Choosing operators to bound an observable: 5 electrons in 4 orbitals of the radical anion of carbonyl selenide with its O–C bond stretched to 1.40 Å

COSe⁻, the radical anion of carbonyl selenide (SMILES O=C=[Se]), with its O–C bond stretched from 1.19 to 1.40 Å. It lies in the xy plane. Bond lengths in Å: C–Se 1.84. We keep 5 electrons in 4 localized ROHF/def2-SVP orbitals of the doublet, and freeze the other 44. Filled in the mean field: 1 = p(Se), 2 = pz(Se). Half filled: 3 = σ*(O–C–Se). Empty: 4 = πz*(O–C).

Let a_p and b_p remove an up and a down electron from orbital p, and E_pq = a_p†a_q + b_p†b_q. Then H = Σ h_pq E_pq + ½ Σ (pq|rs) (E_pq E_rs − δ_qr E_ps) is defined by these rounded integrals, with h_pq = h_qp and (pq|rs) = (qp|rs) = (rs|pq). Any others are set to zero. That can drop small repulsion integrals, apart from their mean field, which we add to h. With that and the rounding, this H is only a model of the active space. Energies are in millihartree.
h11 = −1482, h22 = −1482, h33 = −1205, h44 = −1112, h13 = 1, h24 = −38
(11|11) = 399, (11|22) = 351, (11|33) = 267, (11|44) = 266, (22|22) = 387, (22|33) = 269, (22|44) = 288, (33|33) = 480, (33|44) = 436, (44|44) = 503
(12|12) = 21, (13|13) = 27, (14|14) = 4, (23|23) = 6, (24|24) = 49, (34|34) = 29
(11|13) = 28, (11|24) = 33, (22|13) = 15, (22|24) = 37, (33|13) = −56, (33|24) = −63, (44|13) = −50, (44|24) = −80
(12|14) = 6, (12|23) = 3, (12|34) = 5, (13|24) = 27, (14|23) = 3, (14|34) = −4, (23|34) = −7

E₀ is the lowest energy of this finite-basis H for 5 electrons with total spin 1/2. ⟨H⟩ is linear in the moments γ_pq = ⟨E_pq⟩ and Γ(pq|rs) = ⟨E_pq E_rs⟩ − δ_qr γ_ps, the spin-free one- and two-electron reduced density matrices (RDMs). As H is real, we can take the state to be real, with γ_pq = γ_qp and Γ(pq|rs) = Γ(rs|pq) = Γ(qp|sr). Minimizing ⟨H⟩ over all values of the moments that meet a chosen set of necessary conditions is a semidefinite program, and gives a lower bound (the variational 2-RDM method, or bootstrap).

Our operators are the excitations E_pq, the triplet excitations M_pq = √6 b_p†a_q, the singlet pairs S_pq = b_q a_p + b_p a_q, the triplet pairs T_pq = √6 a_q a_p, the hole pairs S† and T†, and c_p = √2 a_p and c†. The square roots only clear fractions. Averaging a state over all directions of its spin leaves γ and Γ unchanged, so we always do so, for trial states too. Then γ and Γ determine the averages of our operators' products. Normal ordering gives
⟨E_pq†E_rs⟩ = δ_pr γ_qs + Γ(qp|rs)
⟨M_pq†M_rs⟩ = 3δ_pr γ_qs − Γ(qp|rs) − 2Γ(qs|rp)
⟨S_pq†S_rs⟩ = Γ(pr|qs) + Γ(ps|qr)
⟨T_pq†T_rs⟩ = Γ(pr|qs) − Γ(ps|qr)
For holes, add 2δ_pq w_rs + 2δ_rs w_pq − δ_ps w_rq − δ_rq w_ps to each Γ(pq|rs), where w = δ − γ.

The N-representability conditions that we impose are:
- Sum rules, two for the number of electrons and one for the total spin: Σ γ_pp = 5, Σ_r Γ(pq|rr) = 4γ_pq and Σ Γ(pq|qp) = −4.
- Box bounds: 0 ≤ γ_pp ≤ 2, 0 ≤ Γ(pp|qq) ≤ 4, and any other γ is within ±1 and Γ within ±2.
- ⟨A†A⟩ ≥ 0 for each single operator A above.
- The square O†O has ⟨O†O⟩ ≥ 0 for every real combination O of the operators in a chosen basis, so that their moment matrix ⟨A†B⟩ is positive semidefinite. It has a block for each type of operator, and the constant 1 counts as type E. Complete blocks give the P (S, T), Q (S†, T†) and G (E, M) conditions.

This H is small enough to diagonalize, so we do that first. To make a trial state, we take the main kets of the exact lowest state, and optimize and round their amplitudes. This trial state, which we don't normalize, gives an upper bound. In its kets, pq creates the singlet pair a_p†b_q† + a_q†b_p†, pp creates a_p†b_p†, and a lone p creates a_p†.
ψ = 500|11 22 3⟩ − 32|11 44 3⟩ + 18|24 33 1⟩ + 16|11 23 4⟩ + 13|22 33 1⟩ + 7|33 44 1⟩ − 6|11 24 3⟩ − 6|22 44 1⟩ − 4|12 33 4⟩
Its energy is U ≈ −3951.608, and its correlation energy, counted from its first ket, is 5.6. The orbitals hold 2.00, 1.99, 1.00 and 0.02 electrons, each rounded separately. By the gap we mean U minus the lower bound, and by a gain or loss a rise or fall of the lower bound. We also solve with complete blocks beforehand, and use that bound and E₀ to judge our progress and decide when to stop.

We want to bound X = γ44 in the lowest state with this number and spin. It is the number of electrons in orbital 4, and is 0.0151 in ψ. That lowest state has ⟨H⟩ ≤ U, so we add that to the conditions, and find the least and the greatest X that they allow. We start from an empty basis, and add 26 operators by a greedy search for the energy's bound. That gives this basis:
Block E: 1, E11, E13, E24, E31, E33, E42, E44
Block M: all but M11, M22 and M31
Block S: S33, S44
Block S†: S11†, S22†, S33†

We first find the interval that complete blocks allow, so that we can stop if ours gets nearly as narrow. At each step we look for single operators or groups of up to three that would rule out the solution at either end, and shortlist them by cheap estimates that use ψ. We try each candidate by solving for both ends again, and keep the one that narrows the interval most per operator. Those that we show or work through are picked afterwards: the winner, the best for each end and for the energy, and a sample that favours the better ones. We give each with the lowest eigenvalue that its block would have at each end's solution, and with what it would gain for the energy's own lower bound. The ends are rounded outwards, and their rises and falls follow from the rounded ends. Choices are made before rounding, and ties or very near ties are broken arbitrarily. Gains, losses and computed bounds follow from the rounded gaps, so a very small gain or loss shows as zero. Moments, matrix entries, weights and other diagnostics are each rounded from unrounded values, so they can disagree in the last digits, or show as zero when small. Numbers are computed in floating point unless they are called proved. Proved bounds are also rounded outwards, and the proof rounds U up. By the minimizer we mean the optimal moments, taken near their analytic centre if they aren't unique.

Step 1. Now 0.0047 ≤ X ≤ 0.1467, and the gap is 3.65. We try 15 candidates, and show 8.
The solution with the greatest X has Γ(22|24) = −0.133 (−0.05 in ψ; coefficient 74 in ⟨H⟩, counting every term with this moment), γ22 = 1.920 (1.99 in ψ), Γ(22|44) = 0.17 (0.01 in ψ), γ24 = −0.055, γ44 = 0.15, Γ(22|22) = 1.920 and Γ(24|42) = −0.03. For O = M22 − 0.7 M24,
⟨O†O⟩ = [3γ22 − 3Γ(22|22)] + 0.49[3γ44 − 2Γ(22|44) − Γ(24|42)] − 1.4[3γ24 − 3Γ(22|24)] = 0.00 + 0.07 − 0.33 = −0.26, against 0.014 in ψ.
add | eigenvalue at the least X | at the greatest | rise of the least X | fall of the greatest | gain for the energy
E14, E23 | −0.0063 | −0.14 | 0.0001 | 0.0114 | 0.27
E14, E23, E34 | −0.0079 | −0.17 | 0.0003 | 0.0186 | 0.85
E21, E34 | −0.0038 | −0.11 | 0.0001 | 0.0149 | 0.31
E23, E34 | −0.0021 | −0.020 | 0.0001 | 0.0038 | 0.15
M11 | −0.0023 | −0.15 | 0.0000 | 0.0252 | 0.62
M22 | −0.013 | −0.20 | 0.0006 | 0.0321 | 0.26
S24 | −0.0031 | −0.10 | 0.0001 | 0.0253 | 0.45
T13†, T24† | −0.013 | −0.34 | 0.0001 | 0.0149 | 0.30
We keep M22, which flips the spin in pz(Se).

Step 2. Now 0.0053 ≤ X ≤ 0.1146, and the gap is 3.39. We try 15 candidates, and show 5.
The solution with the greatest X has Γ(11|13) = −0.106 (−0.02 in ψ; coefficient 56 in ⟨H⟩), Γ(13|31) = −0.90 (−1.00 in ψ; coefficient 27 in ⟨H⟩), γ11 = 1.94, γ13 = −0.060, γ33 = 1.001, Γ(11|11) = 1.90 and Γ(11|33) = 1.943. For O = M13 − 0.6 M11,
⟨O†O⟩ = [3γ33 − 2Γ(11|33) − Γ(13|31)] + 0.36[3γ11 − 3Γ(11|11)] − 1.2[3γ13 − 3Γ(11|13)] = 0.017 + 0.043 − 0.166 = −0.106, against 0.017 in ψ.
add | at the least | at the greatest | rise | fall | energy
M11 | −0.0036 | −0.13 | 0.0001 | 0.0131 | 0.40
S24 | −0.0019 | −0.048 | 0.0001 | 0.0102 | 0.28
S13† | −0.0090 | −0.056 | 0.0003 | 0.0110 | 0.38
S24† | −0.0025 | −0.059 | 0.0001 | 0.0062 | 0.27
S44† | −0.0019 | −0.044 | 0.0001 | 0.0070 | 0.19
We keep M11, which flips the spin in p(Se).

Step 3. Now 0.0054 ≤ X ≤ 0.1015, and the gap is 2.988. We try 14 candidates, and show 6.
The solution with the greatest X has γ44 = 0.10 (0.02 in ψ) and Γ(14|32) = 0.12 (0.00 in ψ; coefficient 6 in ⟨H⟩). For A = T13† and B = T24†,
⟨A†A⟩ = 6 − 3γ11 − 3γ33 + Γ(11|33) − Γ(13|31) = 0
⟨A†B⟩ = Γ(12|34) − Γ(14|32) = −0.21, ⟨B†B⟩ = 6 − 3γ22 − 3γ44 + Γ(22|44) − Γ(24|42) = 0
So O = A + B has ⟨O†O⟩ = −0.42, against 0.001 in ψ.
add | at the least | at the greatest | rise | fall | energy
E14, E32, E34 | −0.0069 | −0.056 | 0.0007 | 0.0064 | 0.747
M31 | −0.00069 | −0.0028 | 0.0000 | 0.0005 | 0.028
S22 | −0.0038 | −0.026 | 0.0002 | 0.0046 | 0.190
S24 | −0.0022 | −0.048 | 0.0001 | 0.0087 | 0.256
S13† | −0.0094 | −0.015 | 0.0003 | 0.0027 | 0.181
T13†, T24† | −0.0049 | −0.21 | 0.0000 | 0.0042 | 0.098
We keep S24, which takes a singlet pair from pz(Se) and πz*(O–C).

Step 4. Now 0.0055 ≤ X ≤ 0.0928, and the gap is 2.732. We try 13 candidates, and show 7.
The solution with the greatest X has Γ(11|22) = 3.82 (3.97 in ψ) and Γ(13|22) = −0.14 (−0.05 in ψ; coefficient 30 in ⟨H⟩). For A = T12†, B = T23† and C = T34†,
⟨A†A⟩ = 6 − 3γ11 − 3γ22 + Γ(11|22) − Γ(12|21) = 0
⟨A†B⟩ = 3γ13 + Γ(12|23) − Γ(13|22) = 0.07, ⟨B†B⟩ = 6 − 3γ22 − 3γ33 + Γ(22|33) − Γ(23|32) = 0.04
⟨A†C⟩ = Γ(13|24) − Γ(14|23) = −0.29, ⟨B†C⟩ = 3γ24 + Γ(23|34) − Γ(24|33) = 0.00, ⟨C†C⟩ = 6 − 3γ33 − 3γ44 + Γ(33|44) − Γ(34|43) = 2.89
So O = A − 0.6B + 0.1C has ⟨O†O⟩ = −0.10, against 0.016 in ψ.
add | at the least | at the greatest | rise | fall | energy
E14, E32, E34 | −0.0070 | −0.049 | 0.0007 | 0.0071 | 0.739
S13 | −0.000045 | −0.000009 | 0.0000 | 0.0000 | 0.002
S22 | −0.0031 | −0.014 | 0.0002 | 0.0024 | 0.119
S13† | −0.0094 | −0.0093 | 0.0003 | 0.0020 | 0.133
S44† | −0.0020 | −0.027 | 0.0001 | 0.0032 | 0.104
T12†, T23† | −0.0064 | −0.055 | 0.0002 | 0.0076 | 0.271
T12†, T23†, T34† | −0.0083 | −0.075 | 0.0003 | 0.0121 | 0.528
We keep T12†, T23† and T34†.

Step 5. Now 0.0058 ≤ X ≤ 0.0807, and the gap is 2.204. We try 16 candidates, and show 8.
The solution with the greatest X has Γ(22|22) = 1.91 (1.98 in ψ). For A = S22† and B = S44†,
⟨A†A⟩ = 4 − 4γ22 + 2Γ(22|22) = 0.014
⟨A†B⟩ = 2Γ(24|24) = −0.39, ⟨B†B⟩ = 4 − 4γ44 + 2Γ(44|44) = 3.78
So O = A + 0.1B has ⟨O†O⟩ = −0.026, against 0.0062 in ψ.
add | at the least | at the greatest | rise | fall | energy
E12, E32, E34 | −0.0022 | −0.0052 | 0.0001 | 0.0005 | 0.077
E14, E32, E34 | −0.0027 | −0.0075 | 0.0004 | 0.0012 | 0.250
S12, S23, S34 | −0.0018 | −0.015 | 0.0001 | 0.0011 | 0.092
S22 | −0.0029 | −0.014 | 0.0001 | 0.0026 | 0.121
S23, S34 | −0.00089 | −0.0062 | 0.0000 | 0.0004 | 0.040
S13† | −0.0075 | −0.018 | 0.0004 | 0.0058 | 0.342
S24† | −0.00053 | −0.021 | 0.0000 | 0.0042 | 0.025
S44† | −0.0025 | −0.043 | 0.0001 | 0.0079 | 0.202
We keep S44†, which puts a singlet pair into πz*(O–C).

Step 6. Now 0.0059 ≤ X ≤ 0.0728, and the gap is 2.002. We try 14 candidates, and show 9.
The solution with the greatest X has Γ(11|13) = −0.06 (−0.02 in ψ; coefficient 56 in ⟨H⟩) and Γ(11|11) = 1.96 (1.99 in ψ). For A = S11† and B = S13†,
⟨A†A⟩ = 4 − 4γ11 + 2Γ(11|11) = 0.003
⟨A†B⟩ = −2γ13 + 2Γ(11|13) = −0.025, ⟨B†B⟩ = 2 − γ11 − γ33 + Γ(11|33) + Γ(13|31) = 0.017
So O = A + 0.8B has ⟨O†O⟩ = −0.026, against 0.0001 in ψ.
add | at the least | at the greatest | rise | fall | energy
E14, E32, E34 | −0.0028 | −0.0050 | 0.0004 | 0.0007 | 0.197
E14, E34 | −0.0011 | −0.0034 | 0.0001 | 0.0005 | 0.098
E32, E34 | −0.0016 | 0 | 0.0001 | 0.0000 | 0.040
M31 | −0.00064 | −0.0077 | 0.0000 | 0.0029 | 0.108
S13 | −0.000002 | −0.000011 | 0.0000 | 0.0000 | 0.000
S22 | −0.0029 | −0.0095 | 0.0001 | 0.0017 | 0.107
S13† | −0.0074 | −0.017 | 0.0004 | 0.0037 | 0.257
S24† | −0.00047 | −0.013 | 0.0000 | 0.0066 | 0.096
T14† | −0.0010 | −0.025 | 0.0000 | 0.0063 | 0.120
We keep S24†, which puts a singlet pair into pz(Se) and πz*(O–C).

Step 7. Now 0.0059 ≤ X ≤ 0.0662, and the gap is 1.906. We try 11 candidates, and show 6.
The solution with the greatest X has Γ(11|22) = 3.87 (3.97 in ψ) and Γ(13|24) = −0.15 (−0.08 in ψ; coefficient 54 in ⟨H⟩). For A = S12† and B = S34†,
⟨A†A⟩ = 2 − γ11 − γ22 + Γ(11|22) + Γ(12|21) = 0
⟨A†B⟩ = Γ(13|24) + Γ(14|23) = −0.159, ⟨B†B⟩ = 2 − γ33 − γ44 + Γ(33|44) + Γ(34|43) = 0.93
So O = A + 0.2B has ⟨O†O⟩ = −0.026, against 0.022 in ψ.
add | at the least | at the greatest | rise | fall | energy
E12, E32, E34 | −0.0026 | −0.018 | 0.0002 | 0.0042 | 0.277
E14, E32, E34 | −0.0028 | −0.00052 | 0.0004 | 0.0000 | 0.164
S11 | −0.000075 | −0.00029 | 0.0000 | 0.0001 | 0.002
S22 | −0.0032 | −0.010 | 0.0002 | 0.0019 | 0.110
S12†, S34† | −0.0020 | −0.026 | 0.0002 | 0.0150 | 0.504
S13† | −0.0075 | −0.019 | 0.0004 | 0.0019 | 0.245
We keep S12† and S34†.

Step 8. Now 0.0061 ≤ X ≤ 0.0512, and the gap is 1.402. We try 15 candidates, and show 8.
The solution with the greatest X has Γ(11|13) = −0.052 (−0.022 in ψ; coefficient 56 in ⟨H⟩) and Γ(11|11) = 1.95 (1.99 in ψ). For A = S11† and B = S13†,
⟨A†A⟩ = 4 − 4γ11 + 2Γ(11|11) = 0.001
⟨A†B⟩ = −2γ13 + 2Γ(11|13) = −0.028, ⟨B†B⟩ = 2 − γ11 − γ33 + Γ(11|33) + Γ(13|31) = 0.003
So O = A + B has ⟨O†O⟩ = −0.052, against 0.0001 in ψ.
add | at the least | at the greatest | rise | fall | energy
M31 | −0.00085 | −0.0028 | 0.0000 | 0.0011 | 0.040
S11 | −0.00011 | −0.00023 | 0.0000 | 0.0001 | 0.003
S13 | −0.000042 | −0.0018 | 0.0000 | 0.0004 | 0.009
S14, S23, S34 | −0.0018 | −0.020 | 0.0001 | 0.0021 | 0.085
S23, S34 | −0.00082 | −0.014 | 0.0000 | 0.0012 | 0.029
S13† | −0.0075 | −0.034 | 0.0005 | 0.0052 | 0.283
T13†, T24† | −0.0017 | −0.018 | 0.0000 | 0.0001 | 0.005
T14† | −0.00028 | −0.017 | 0.0000 | 0.0024 | 0.030
We keep S13†, which puts a singlet pair into p(Se) and σ*(O–C–Se).

Step 9. Now 0.0066 ≤ X ≤ 0.0460, and the gap is 1.119. We try 13 candidates, and show 7.
The solution with the greatest X has Γ(12|41) = 0.089 (0.05 in ψ; coefficient 12 in ⟨H⟩), Γ(34|43) = −0.046 (−0.01 in ψ; coefficient 29 in ⟨H⟩), Γ(14|41) = −0.045 (−0.014 in ψ; coefficient 4 in ⟨H⟩), γ22 = 1.963, γ24 = −0.079, γ44 = 0.046, Γ(12|21) = −1.955, Γ(12|43) = −0.010 and Γ(14|43) = 0.004. For O = E14 − E34 − 0.9 E12,
⟨O†O⟩ = [γ44 + Γ(14|41)] + [γ44 + Γ(34|43)] + 0.81[γ22 + Γ(12|21)] − 2Γ(14|43) − 1.8[γ24 + Γ(12|41)] + 1.8Γ(12|43) = 0.001 + 0.000 + 0.006 − 0.008 − 0.018 − 0.018 = −0.037, against 0.0017 in ψ.
add | at the least | at the greatest | rise | fall | energy
E12, E14, E34 | −0.0015 | −0.013 | 0.0002 | 0.0032 | 0.100
E12, E32, E34 | −0.0027 | −0.013 | 0.0006 | 0.0036 | 0.213
E32, E34 | −0.0018 | −0.0069 | 0.0003 | 0.0008 | 0.069
S22 | −0.0030 | −0.0062 | 0.0003 | 0.0011 | 0.070
S23† | −0.00092 | −0.0048 | 0.0002 | 0.0021 | 0.119
T13†, T24† | −0.0012 | −0.013 | 0.0001 | 0.0002 | 0.000
T14† | −0.0013 | −0.015 | 0.0002 | 0.0038 | 0.108
We keep T14†, which puts a triplet pair into p(Se) and πz*(O–C).

Step 10. Now 0.0068 ≤ X ≤ 0.0422, and the gap is 1.011. We try 13 candidates, and show 9.
The solution with the greatest X has Γ(11|22) = 3.92 (3.97 in ψ). For A = S12† and B = S23†,
⟨A†A⟩ = 2 − γ11 − γ22 + Γ(11|22) + Γ(12|21) = 0.005
⟨A†B⟩ = −γ13 + Γ(12|23) + Γ(13|22) = −0.025, ⟨B†B⟩ = 2 − γ22 − γ33 + Γ(22|33) + Γ(23|32) = 0.042
So O = A + 0.5B has ⟨O†O⟩ = −0.010, against 0.0005 in ψ.
add | at the least | at the greatest | rise | fall | energy
E12, E32, E34 | −0.0023 | −0.010 | 0.0004 | 0.0017 | 0.148
E14, E32 | −0.00054 | −0.0020 | 0.0001 | 0.0003 | 0.036
E14, E32, E34 | −0.0023 | −0.011 | 0.0004 | 0.0018 | 0.162
S11 | −0.000050 | −0.00014 | 0.0000 | 0.0000 | 0.002
S13 | −0.00012 | −0.00013 | 0.0000 | 0.0000 | 0.001
S14, S23, S34 | −0.0019 | −0.016 | 0.0001 | 0.0007 | 0.061
S22 | −0.0031 | −0.0062 | 0.0003 | 0.0008 | 0.055
S14† | −0.00032 | −0.0033 | 0.0001 | 0.0012 | 0.036
S23† | −0.0011 | −0.0092 | 0.0002 | 0.0030 | 0.156
We keep S23†, which puts a singlet pair into pz(Se) and σ*(O–C–Se).

Step 11. Now 0.0070 ≤ X ≤ 0.0392, and the gap is 0.855. We try 11 candidates, and show 7.
The solution with the greatest X has Γ(34|43) = −0.039 (−0.010 in ψ; coefficient 29 in ⟨H⟩), Γ(23|34) = 0.190 (0.07 in ψ; coefficient −14 in ⟨H⟩), γ22 = 1.97, γ24 = −0.083, γ44 = 0.039, Γ(12|21) = −1.96, Γ(12|23) = 0.02, Γ(12|43) = −0.005 and Γ(23|32) = −0.96. For O = E34 + 0.3 E12 − 0.1 E32,
⟨O†O⟩ = [γ44 + Γ(34|43)] + 0.09[γ22 + Γ(12|21)] + 0.01[γ22 + Γ(23|32)] + 0.6Γ(12|43) − 0.2[γ24 + Γ(23|34)] − 0.06Γ(12|23) = 0.0000 + 0.0009 + 0.0101 − 0.0030 − 0.0214 − 0.0012 = −0.0146, against 0.0071 in ψ.
add | at the least | at the greatest | rise | fall | energy
E12, E32, E34 | −0.0025 | −0.014 | 0.0006 | 0.0038 | 0.213
M31 | −0.00035 | −0.0011 | 0.0001 | 0.0003 | 0.011
S12, S23, S34 | −0.0017 | −0.015 | 0.0001 | 0.0020 | 0.078
S13 | −0.000036 | −0.000002 | 0.0000 | 0.0000 | 0.001
S22 | −0.0030 | −0.0037 | 0.0003 | 0.0007 | 0.045
S23, S34 | −0.00066 | −0.012 | 0.0001 | 0.0015 | 0.052
T13†, T24† | −0.0012 | −0.0082 | 0.0001 | 0.0007 | 0.016
We keep E12, E32 and E34.

Step 12. Now 0.0076 ≤ X ≤ 0.0354, and the gap is 0.642. We try 13 candidates, and show 6.
The solution with the greatest X has γ44 = 0.035 (0.015 in ψ). For A = T13† and B = T24†,
⟨A†A⟩ = 6 − 3γ11 − 3γ33 + Γ(11|33) − Γ(13|31) = 0
⟨A†B⟩ = Γ(12|34) − Γ(14|32) = −0.009, ⟨B†B⟩ = 6 − 3γ22 − 3γ44 + Γ(22|44) − Γ(24|42) = 0
So O = A + B has ⟨O†O⟩ = −0.018, against 0.0014 in ψ.
add | at the least | at the greatest | rise | fall | energy
E21 | −0.000008 | −0.00022 | 0.0000 | 0.0001 | 0.002
E41 | −0.00015 | −0.00046 | 0.0000 | 0.0002 | 0.020
E43 | −0.000019 | −0.000065 | 0.0000 | 0.0000 | 0.003
M31 | −0.00021 | −0.00022 | 0.0000 | 0.0001 | 0.004
S14† | −0.0011 | −0.0021 | 0.0006 | 0.0010 | 0.100
T13†, T24† | −0.0012 | −0.0094 | 0.0000 | 0.0005 | 0.006
We keep S14†, which puts a singlet pair into p(Se) and πz*(O–C).

Step 13. Now 0.0082 ≤ X ≤ 0.0344, and the gap is 0.542. We try 15 candidates, and show 5.
The solution with the greatest X has Γ(34|34) = −0.0064 (−0.001 in ψ; coefficient 29 in ⟨H⟩), Γ(33|33) = 0.0036 (0.008 in ψ), Γ(24|24) = −0.158 (−0.126 in ψ; coefficient 49 in ⟨H⟩), Γ(22|22) = 1.96, Γ(23|23) = 0.001 and Γ(44|44) = 0.0173. For O = S33 + 0.9 S44 + 0.07 S22,
⟨O†O⟩ = 2Γ(33|33) + 1.62Γ(44|44) + 0.0098Γ(22|22) + 3.6Γ(34|34) + 0.28Γ(23|23) + 0.252Γ(24|24) = 0.0072 + 0.0280 + 0.0192 − 0.0230 + 0.0003 − 0.0398 = −0.0081, against 0.016 in ψ.
add | at the least | at the greatest | rise | fall | energy
E14, E23, E41 | −0.0019 | −0.00068 | 0.0003 | 0.0005 | 0.036
E21, E41 | −0.00036 | −0.00075 | 0.0001 | 0.0004 | 0.022
E23 | −0.000092 | −0.00020 | 0.0000 | 0.0001 | 0.014
E41 | −0.00010 | −0.00042 | 0.0001 | 0.0003 | 0.021
S22 | −0.0043 | −0.0049 | 0.0005 | 0.0009 | 0.066
We keep S22, which takes a singlet pair from pz(Se).

Step 14. Now 0.0087 ≤ X ≤ 0.0335, and the gap is 0.476. We try 14 candidates, and show 7.
The solution with the least X has γ24 = −0.027 (−0.049 in ψ; coefficient −76 in ⟨H⟩) and γ44 = 0.009 (0.015 in ψ). For A = E14, B = E12 and C = E43,
⟨A†A⟩ = γ44 + Γ(14|41) = 0.00010
⟨A†B⟩ = γ24 + Γ(12|41) = 0.0011, ⟨B†B⟩ = γ22 + Γ(12|21) = 0.0034
⟨A†C⟩ = Γ(14|34) = 0.020, ⟨B†C⟩ = Γ(12|34) = −0.002, ⟨C†C⟩ = γ33 + Γ(34|43) = 1.00
So O = A − 0.3B − 0.02C has ⟨O†O⟩ = −0.00068, against 0.00048 in ψ.
add | at the least | at the greatest | rise | fall | energy
E14, E21, E41 | −0.00064 | −0.0015 | 0.0003 | 0.0006 | 0.029
E14, E23, E41 | −0.0018 | −0.0013 | 0.0003 | 0.0004 | 0.028
E14, E43 | −0.00084 | −0.0010 | 0.0002 | 0.0001 | 0.003
E21 | −0.00017 | −0.00028 | 0.0001 | 0.0001 | 0.004
E41 | −0.00010 | −0.00044 | 0.0001 | 0.0003 | 0.022
E21, E41 | −0.00037 | −0.0012 | 0.0002 | 0.0006 | 0.029
M31 | −0.00017 | −0.00060 | 0.0001 | 0.0003 | 0.014
We keep E41, which moves an electron from p(Se) to πz*(O–C).

We have added 19 operators. We stop here to keep the program small. A greedy search for the energy's bound, in which we allow larger groups, would have added E12, E14, E32, E34, M11, M31, S22, S24, S12†, S13†, S14†, S23†, S24†, S34†, S44†, T12†, T14†, T23† and T34† instead.
basis | least X | greatest X | energy's gap
chosen for X | 0.0088 | 0.0332 | 0.454
chosen for the energy | 0.0089 | 0.0337 | 0.465
complete | 0.0093 | 0.0302 | 0.391

For a proof, we bound H + fX from below with our basis, where 1/|f| is about the multiplier of the energy condition at each end. The certificates, rounded to rational numbers and verified in exact arithmetic, prove that in every state with this number and spin:
⟨H⟩ + 120X ≥ −3950.542, so ⟨H⟩ ≤ −3951.608 gives X ≥ 0.0088.
⟨H⟩ − 55X ≥ −3953.433, so ⟨H⟩ ≤ −3951.608 gives X ≤ 0.0332.
So we have proved 0.0088 ≤ X ≤ 0.0332 in the lowest state of this H with this number and spin. The exact state from our earlier diagonalization has X ≈ 0.0154.